Example 1. Bounds on the energy as N–S–F changes: thiazyl fluoride with its N–S–F angle at 115°, in 6-31G

Thiazyl fluoride (FNS, SMILES N#SF), with its N–S–F angle set to 115°. Its nuclei are fixed at these points, in Å:
N 1.108 −0.841 0
S −0.239 −0.39 0
F −0.436 1.348 0
We keep 18 electrons in 24 localized RHF/6-31G orbitals, and freeze 14 core electrons. They are 9 filled, 3 empty valence and 12 outer. We vary N–S–F, and find the orbitals anew at each point.

At each point H is the Hamiltonian in those orbitals, defined by its integrals rounded to doubles, and E₀ is its lowest singlet energy, in this finite basis and not the continuum. Energies are in millihartree, measured from −551.13570 hartree. Hartree–Fock means the solution that our iterations reach, which need not be the lowest. Bounds are proved, rounding errors included, and other numbers are only computed. The bounds are rounded outwards, and the windows between them come from the printed numbers. A solve can stop short of its optimum, usually by under 0.1 millihartree, so two solves of the same program can differ slightly.

A lower bound L comes from a semidefinite program that writes H − L as a sum of squares, plus terms that vanish at this electron number and spin. The P, Q and G conditions supply the squares O†O in which O is a sum of terms a_p a_q (P), of terms a†_p a†_q (Q), or of terms a†_p a_q and a constant (G). The T2′ condition supplies (C + u)†(C + u) + (C + v)(C + v)†, whose three-body parts cancel. Here C is a sum of cubic terms a†_p a_q a_r, and u and v are sums of single annihilators. The T1 condition supplies C†C + CC† with C a sum of terms a_p a_q a_r. For a singlet, T1 and T2′ each split by the spin of C, into a doublet and a quartet part. The quartet part of T2′ has no u or v, so it is plain T2. The dual program minimizes the energy over one- and two-electron density matrices that give the vanishing terms a zero mean and no allowed square a negative one. No real state need have these relaxed density matrices. A square's mean is a quadratic form in its coefficients, so each condition says that this form's matrix has no negative eigenvalue. To write it, we normal-order the terms with respect to Hartree–Fock, and count distinct products of spin-orbital operators as orthonormal.

In the tables of lower bounds, each row adds its own conditions to P, Q and G. T2′ there means its doublet part. Some rows restrict the index triples pqr of C, but not u and v. Occupied means filled in Hartree–Fock, and outer orbitals are the empty ones beyond the valence shells. Before the bound comes the lowest eigenvalue of the added matrix at the relaxed density matrices of P, Q and G (in the last row, of T1 and the T2 quartet at those of T2′), in thousandths. A negative eigenvalue is a violation, and any above −0.05 is shown as 0.

Upper bounds come from selected-CI trial states of up to about a million determinants. For each state we try two or more choices of orbitals and starting point, suggested by a rough solve with the whole T2′ doublet, and keep the most promising. The number in brackets after each upper bound is the state's second-order perturbation correction, which estimates how far the bound is from the truth, unless the search has missed a lower state. Where a second-order correction has too many terms to sum, we estimate it from a random sample of them. After the rough solve, each solve starts near the trial state's density matrices or from an earlier solution, so a relaxed value that hardly affects the lower bound can stay too close to the trial state's.

To gauge the correlation, we look at some of the strongest pair excitations, which move both electrons of a filled orbital i to an empty one a. Each couples to Hartree–Fock by K = (ia|ia) and lies Δ above it, so mixing in that one alone changes the energy by Δ/2 − √(Δ²/4 + K²). We also test some standard approximations, for the same H, against the bounds, and round them towards the bounds. The Hartree–Fock and coupled-cluster equations have several solutions, and we give the ones that our iterations reach. Our Hartree–Fock solution need not be the lowest, and the approximations' errors depend on it. A leading U means that the method starts from unrestricted Hartree–Fock. Such a method mixes spins, so it may describe a lower state of another spin. We seek an unrestricted Hartree–Fock solution from ten random starts, go on with the most promising, and give it wherever it converges to more than 0.1 below the restricted one. We discard a search that doesn't converge, even if it has already gone far lower.

At 75°, where the nuclei that differ from the full geometry above are at F 0.726 1.068 0.
Hartree–Fock gives 84.3, and unrestricted 72.9 with ⟨S²⟩ = 1.03.
Pair excitations: πz(N–S) → πz*(N–S) has K = 123 and Δ = 809, which give −18.3; σ(S–F) → σ*(N–S–F) has K = 136 and Δ = 1335, which give −13.7.
Approximations: MP2 −232.7, CCSD −242.9, CCSD(T) −255.6, UMP2 −189.7, UCCSD −241.1, UCCSD(T) −251.6.
The trial state has the natural occupations …, 1.90, 1.89, 0.13, 0.11, …, and gives E₀ ≤ −254.6 (−3.4).
conditions | T2′ triples | lowest eigenvalue | E₀ ≥ | window
P, Q and G alone | 0 | – | −349.7 | 95.1
T2 quartet | – | −12.5 | −320.0 | 65.4
T2′ with p occupied | 5184 | −32.6 | −308.8 | 54.2
T2′ with at most one outer index | 6912 | −40.8 | −278.8 | 24.2
T2′ in full | 13824 | −43.3 | −262.2 | 7.6
T2′, T1 and the T2 quartet | – | −0.5 | −262.1 | 7.5
Too high: MP2 by at least 21.9, CCSD by at least 11.7, UMP2 by at least 64.9, UCCSD by at least 13.5 and UCCSD(T) by at least 3.0. Between the bounds or within 0.1 of them: CCSD(T).

At 95°, where the nuclei that differ from the full geometry above are at F 0.17 1.311 0.
Hartree–Fock gives 10.5, and unrestricted 10.0 with ⟨S²⟩ = 0.19.
Pair excitations: πz(N–S) → πz*(N–S) has K = 125 and Δ = 803, which give −19.0; σ(S–F) → σ*(N–S–F) has K = 136 and Δ = 1497, which give −12.3.
Approximations: MP2 −302.8, CCSD −310.4, CCSD(T) −322.2, UMP2 −293.4, UCCSD −310.6, UCCSD(T) −322.0.
The trial state has the natural occupations …, 1.91, 1.91, 0.11, 0.10, …, and gives E₀ ≤ −321.7 (−2.9).
conditions | T2′ triples | lowest eigenvalue | E₀ ≥ | window
P, Q and G alone | 0 | – | −408.0 | 86.3
T2 quartet | – | −11.3 | −380.4 | 58.7
T2′ with p occupied | 5184 | −29.7 | −370.4 | 48.7
T2′ with at most one outer index | 6912 | −38.0 | −343.0 | 21.3
T2′ in full | 13824 | −40.5 | −328.2 | 6.5
T2′, T1 and the T2 quartet | – | −0.4 | −328.1 | 6.4
Too high: MP2 by at least 18.9, CCSD by at least 11.3, UMP2 by at least 28.3 and UCCSD by at least 11.1. Between the bounds or within 0.1 of them: CCSD(T) and UCCSD(T).

At 115°.
Hartree–Fock gives 0.0.
Pair excitations: πz(N–S) → πz*(N–S) has K = 130 and Δ = 768, which give −21.4; σ(S–F) → σ*(N–S–F) has K = 129 and Δ = 1614, which give −10.2.
Approximations: MP2 −323.0, CCSD −324.7, CCSD(T) −337.1.
The trial state has the natural occupations …, 1.91, 1.91, 0.11, 0.10, …, and gives E₀ ≤ −336.6 (−2.8).
conditions | T2′ triples | lowest eigenvalue | E₀ ≥ | window
P, Q and G alone | 0 | – | −421.6 | 85.0
T2 quartet | – | −11.1 | −394.2 | 57.6
T2′ with p occupied | 5184 | −29.8 | −384.3 | 47.7
T2′ with at most one outer index | 6912 | −36.6 | −357.7 | 21.1
T2′ in full | 13824 | −39.2 | −343.1 | 6.5
T2′, T1 and the T2 quartet | – | −0.4 | −342.9 | 6.3
Too high: MP2 by at least 13.6 and CCSD by at least 11.9. Between the bounds or within 0.1 of them: CCSD(T).

At 135°, where the nuclei that differ from the full geometry above are at F −1.019 1.175 0.
Hartree–Fock gives 22.3, and unrestricted 19.2 with ⟨S²⟩ = 0.55.
Pair excitations: πz(N–S) → πz*(N–S) has K = 136 and Δ = 724, which give −24.7; pz(F) → outer pz(F) has K = 178 and Δ = 3254, which give −9.7.
Approximations: MP2 −316.7, CCSD −310.2, CCSD(T) −324.0, UMP2 −281.6, UCCSD −309.5, UCCSD(T) −321.7.
The trial state has the natural occupations …, 1.91, 1.90, 0.12, 0.11, …, and gives E₀ ≤ −322.6 (−3.6).
conditions | T2′ triples | lowest eigenvalue | E₀ ≥ | window
P, Q and G alone | 0 | – | −410.2 | 87.6
T2 quartet | – | −12.2 | −382.5 | 59.9
T2′ with p occupied | 5184 | −30.9 | −372.5 | 49.9
T2′ with at most one outer index | 6912 | −35.3 | −345.9 | 23.3
T2′ in full | 13824 | −38.3 | −330.4 | 7.8
T2′, T1 and the T2 quartet | – | −0.5 | −330.3 | 7.7
Too high: MP2 by at least 5.9, CCSD by at least 12.4, UMP2 by at least 41.0, UCCSD by at least 13.1 and UCCSD(T) by at least 0.9. Between the bounds or within 0.1 of them: CCSD(T).

At 155°, where the nuclei that differ from the full geometry above are at F −1.506 0.815 0.
Hartree–Fock gives 63.3, and unrestricted 46.4 with ⟨S²⟩ = 0.90.
Pair excitations: πz(N–S) → πz*(N–S) has K = 142 and Δ = 673, which give −28.7; π(N–S) → σ*(N–S–F) has K = 133 and Δ = 759, which give −22.6.
Approximations: MP2 −296.3, CCSD −278.0, CCSD(T) −293.4, UMP2 −230.2, UCCSD −277.3, UCCSD(T) −289.9.
The trial state has the natural occupations …, 1.90, 1.89, 0.13, 0.11, …, and gives E₀ ≤ −292.6 (−3.6).
conditions | T2′ triples | lowest eigenvalue | E₀ ≥ | window
P, Q and G alone | 0 | – | −383.9 | 91.3
T2 quartet | – | −14.2 | −355.3 | 62.7
T2′ with p occupied | 5184 | −32.1 | −345.4 | 52.8
T2′ with at most one outer index | 6912 | −32.5 | −317.9 | 25.3
T2′ in full | 13824 | −38.0 | −301.0 | 8.4
T2′, T1 and the T2 quartet | – | −0.7 | −300.6 | 8.0
Too high: CCSD by at least 14.6, UMP2 by at least 62.4, UCCSD by at least 15.3 and UCCSD(T) by at least 2.7. Between the bounds or within 0.1 of them: MP2 and CCSD(T).

At 180°, where the nuclei that differ from the full geometry above are at F −1.897 0.165 0.
Hartree–Fock gives 99.0, and unrestricted 88.1 with ⟨S²⟩ = 0.67.
Pair excitations: πz(N–S) → πz*(N–S) has K = 146 and Δ = 632, which give −32.1; pz(F) → outer pz(F) has K = 172 and Δ = 3234, which give −9.1.
Approximations: MP2 −273.9, CCSD −246.3, CCSD(T) −262.6, UMP2 −211.9, UCCSD −246.9, UCCSD(T) −260.9.
The trial state has the natural occupations …, 1.90, 1.90, 0.12, 0.12, …, and gives E₀ ≤ −262.5 (−3.4).
conditions | T2′ triples | lowest eigenvalue | E₀ ≥ | window
P, Q and G alone | 0 | – | −358.8 | 96.3
T2 quartet | – | −16.4 | −328.9 | 66.4
T2′ with p occupied | 5184 | −32.6 | −318.7 | 56.2
T2′ with at most one outer index | 6912 | −32.1 | −290.1 | 27.6
T2′ in full | 13824 | −39.0 | −271.5 | 9.0
T2′, T1 and the T2 quartet | – | −0.9 | −270.8 | 8.3
Too low: MP2 by at least 3.1. Too high: CCSD by at least 16.2, UMP2 by at least 50.6, UCCSD by at least 15.6 and UCCSD(T) by at least 1.6. Between the bounds or within 0.1 of them: CCSD(T).

The best bounds put the energy relative to 115° in these intervals.
point | at least | at most
75° | 74.5 | 88.3
95° | 8.5 | 21.2
135° | 6.3 | 20.3
155° | 36.0 | 50.3
180° | 65.8 | 80.4
They prove that 115° is the lowest of these points.

Example 2. Bounds on the energy as O–N changes: nitrosyl fluoride, in 6-31G

The definitions and methods carry over from above, with every symbol now referring to this example.

Nitrosyl fluoride (FNO, SMILES O=NF). Its nuclei are fixed at these points, in Å:
O −0.271 −1.06 0
N 0.503 −0.224 0
F −0.15 1.117 0
We keep 18 electrons in 24 localized RHF/6-31G orbitals, and freeze 6 core electrons. They are 9 filled, 3 empty valence and 12 outer. We vary O–N, and find the orbitals anew at each point.

Energies are in millihartree, measured from −228.50999 hartree.

In the tables of lower bounds, each row adds its own conditions to P, Q and G. Before the bound comes the lowest eigenvalue of the added matrix at the relaxed density matrices of P, Q and G, in thousandths. The charge is the net charge of O, from intrinsic atomic orbitals (built on a minimal ANO-RCC basis), with each outer orbital counted on its own atom.

Our Hartree–Fock solution need not be the lowest, and the approximations' errors depend on it.

At 1.14 Å.
Hartree–Fock gives 0.0, and unrestricted −0.4 with ⟨S²⟩ = 0.10.
Pair excitations: πz(O–N) → πz*(O–N) has K = 193 and Δ = 832, which give −42.6; σ(N–F) → σ*(N–F) has K = 201 and Δ = 1524, which give −26.1.
Approximations: MP2 −391.6, CCSD −382.8, CCSD(T) −397.6, UMP2 −378.9, UCCSD −382.9, UCCSD(T) −397.3.
The trial state has the natural occupations …, 1.92, 1.92, 0.10, 0.10, … and the charge −0.06, and gives E₀ ≤ −397.2 (−3.4).
conditions | T2′ triples | lowest eigenvalue | E₀ ≥ | window | relaxed charge
P, Q and G alone | 0 | – | −493.3 | 96.1 | −0.05
T2 quartet | – | −11.4 | −462.2 | 65.0 | −0.06
T2′ with p empty and q and r occupied, or the reverse | 3240 | −18.2 | −466.4 | 69.2 | −0.05
T2′ with at least one index occupied | 10449 | −33.2 | −409.0 | 11.8 | −0.06
T2′ with no outer index | 1728 | −21.6 | −479.1 | 81.9 | −0.06
T2′ in full | 13824 | −36.7 | −404.5 | 7.3 | −0.06
Too high: MP2 by at least 5.6, CCSD by at least 14.4, UMP2 by at least 18.3 and UCCSD by at least 14.3. Between the bounds or within 0.1 of them: CCSD(T) and UCCSD(T).

At 1.30 Å, where the nuclei that differ from the full geometry above are at O −0.38 −1.178 0.
Hartree–Fock gives 37.7, and unrestricted 10.3 with ⟨S²⟩ = 0.67.
Pair excitations: πz(O–N) → πz*(O–N) has K = 196 and Δ = 610, which give −57.5; σ(N–F) → σ*(N–F) has K = 211 and Δ = 1462, which give −29.8.
Approximations: MP2 −389.3, CCSD −373.6, CCSD(T) −392.2, UMP2 −320.6, UCCSD −375.2, UCCSD(T) −390.3.
The trial state has the natural occupations …, 1.92, 1.87, 0.15, 0.10, … and the charge −0.11, and gives E₀ ≤ −392.5 (−3.9).
conditions | T2′ triples | lowest eigenvalue | E₀ ≥ | window | relaxed charge
P, Q and G alone | 0 | – | −493.9 | 101.4 | −0.10
T2 quartet | – | −12.8 | −463.7 | 71.2 | −0.10
T2′ with p empty and q and r occupied, or the reverse | 3240 | −19.4 | −470.6 | 78.1 | −0.10
T2′ with at least one index occupied | 10449 | −37.3 | −407.2 | 14.7 | −0.11
T2′ with no outer index | 1728 | −25.2 | −478.2 | 85.7 | −0.10
T2′ in full | 13824 | −41.0 | −401.4 | 8.9 | −0.11
Too high: MP2 by at least 3.2, CCSD by at least 18.9, CCSD(T) by at least 0.3, UMP2 by at least 71.9, UCCSD by at least 17.3 and UCCSD(T) by at least 2.2.

At 1.45 Å, where the nuclei that differ from the full geometry above are at O −0.482 −1.288 0.
Hartree–Fock gives 100.6, and unrestricted 30.0 with ⟨S²⟩ = 1.01.
Pair excitations: πz(O–N) → πz*(O–N) has K = 193 and Δ = 501, which give −65.7; σ(N–F) → σ*(N–F) has K = 216 and Δ = 1431, which give −31.9.
Approximations: MP2 −358.8, CCSD −336.6, CCSD(T) −360.3, UMP2 −278.2, UCCSD −339.5, UCCSD(T) −356.5.
The trial state has the natural occupations …, 1.92, 1.81, 0.21, 0.10, … and the charge −0.12, and gives E₀ ≤ −360.9 (−4.3).
conditions | T2′ triples | lowest eigenvalue | E₀ ≥ | window | relaxed charge
P, Q and G alone | 0 | – | −467.2 | 106.3 | −0.11
T2 quartet | – | −14.9 | −437.7 | 76.8 | −0.11
T2′ with p empty and q and r occupied, or the reverse | 3240 | −19.8 | −447.0 | 86.1 | −0.11
T2′ with at least one index occupied | 10449 | −41.3 | −378.9 | 18.0 | −0.12
T2′ with no outer index | 1728 | −29.2 | −450.3 | 89.4 | −0.11
T2′ in full | 13824 | −45.4 | −371.6 | 10.7 | −0.12
Too high: MP2 by at least 2.1, CCSD by at least 24.3, CCSD(T) by at least 0.6, UMP2 by at least 82.7, UCCSD by at least 21.4 and UCCSD(T) by at least 4.4.

At 1.70 Å, where the nuclei that differ from the full geometry above are at O −0.652 −1.471 0.
Hartree–Fock gives 184.5, and unrestricted 32.6 with ⟨S²⟩ = 1.69.
Pair excitations: σ(N–F) → σ*(N–F) has K = 219 and Δ = 1413, which give −33.2; σ(O–N) → σ*(O–N) has K = 154 and Δ = 1416, which give −16.6.
Approximations: MP2 −188.3, CCSD −276.7, CCSD(T) −346.9, UMP2 −224.7, UCCSD −286.3, UCCSD(T) −300.1.
The trial state has the natural occupations …, 1.84, 1.63, 0.38, 0.17, … and the charge −0.11, and gives E₀ ≤ −307.5 (−8.5).
conditions | T2′ triples | lowest eigenvalue | E₀ ≥ | window | relaxed charge
P, Q and G alone | 0 | – | −422.8 | 115.3 | −0.11
T2 quartet | – | −18.5 | −395.0 | 87.5 | −0.10
T2′ with p empty and q and r occupied, or the reverse | 3240 | −21.9 | −408.6 | 101.1 | −0.10
T2′ with at least one index occupied | 10449 | −57.3 | −334.3 | 26.8 | −0.11
T2′ with no outer index | 1728 | −44.5 | −405.6 | 98.1 | −0.11
T2′ in full | 13824 | −61.7 | −324.2 | 16.7 | −0.12
Too low: CCSD(T) by at least 22.7. Too high: MP2 by at least 119.2, CCSD by at least 30.8, UMP2 by at least 82.8, UCCSD by at least 21.2 and UCCSD(T) by at least 7.4.

At 2.00 Å, where the nuclei that differ from the full geometry above are at O −0.856 −1.691 0.
Hartree–Fock gives 215.8. Our unrestricted search doesn't converge to a solution more than 0.1 lower here, so we discard it, however low it has gone.
Pair excitations: σ(N–F) → σ*(N–F) has K = 217 and Δ = 1441, which give −32.0; s(N) → pz(N) has K = 130 and Δ = 1022, which give −16.3.
Approximations: MP2 −93.7, CCSD −115.9, CCSD(T) −136.8.
The trial state has the natural occupations …, 1.63, 1.32, 0.69, 0.38, … and the charge −0.06, and gives E₀ ≤ −277.6 (−4.8).
conditions | T2′ triples | lowest eigenvalue | E₀ ≥ | window | relaxed charge
P, Q and G alone | 0 | – | −388.2 | 110.6 | −0.08
T2 quartet | – | −23.7 | −363.5 | 85.9 | −0.07
T2′ with p empty and q and r occupied, or the reverse | 3240 | −14.9 | −379.5 | 101.9 | −0.08
T2′ with at least one index occupied | 10449 | −71.3 | −303.9 | 26.3 | −0.08
T2′ with no outer index | 1728 | −60.6 | −373.5 | 95.9 | −0.08
T2′ in full | 13824 | −78.9 | −292.2 | 14.6 | −0.08
Too high: MP2 by at least 183.9, CCSD by at least 161.7 and CCSD(T) by at least 140.8.

At 2.35 Å, where the nuclei that differ from the full geometry above are at O −1.094 −1.948 0.
Hartree–Fock gives 227.7. Our unrestricted search doesn't converge to a solution more than 0.1 lower here, so we discard it, however low it has gone.
Pair excitations: σ(N–F) → σ*(N–F) has K = 215 and Δ = 1466, which give −30.9; p(O) → p′(O) has K = 39 and Δ = 36, which give −25.0.
Approximations: MP2 −64.4, CCSD −100.4, CCSD(T) −116.1.
The trial state has the natural occupations …, 1.35, 1.11, 0.89, 0.65, … and the charge −0.02, and gives E₀ ≤ −266.9 (−3.4).
conditions | T2′ triples | lowest eigenvalue | E₀ ≥ | window | relaxed charge
P, Q and G alone | 0 | – | −366.8 | 99.9 | −0.05
T2 quartet | – | −24.8 | −345.3 | 78.4 | −0.04
T2′ with p empty and q and r occupied, or the reverse | 3240 | −9.3 | −360.8 | 93.9 | −0.05
T2′ with at least one index occupied | 10449 | −77.3 | −290.8 | 23.9 | −0.03
T2′ with no outer index | 1728 | −68.9 | −356.0 | 89.1 | −0.04
T2′ in full | 13824 | −85.0 | −278.6 | 11.7 | −0.04
Too high: MP2 by at least 202.5, CCSD by at least 166.5 and CCSD(T) by at least 150.8.

The best bounds put the energy relative to 1.14 Å in these intervals.
point | at least | at most
1.30 Å | −4.2 | 12.0
1.45 Å | 25.6 | 43.6
1.70 Å | 73.0 | 97.0
2.00 Å | 105.0 | 126.9
2.35 Å | 118.6 | 137.6
They prove that the lowest of these points is 1.14 Å or 1.30 Å, but don't decide which.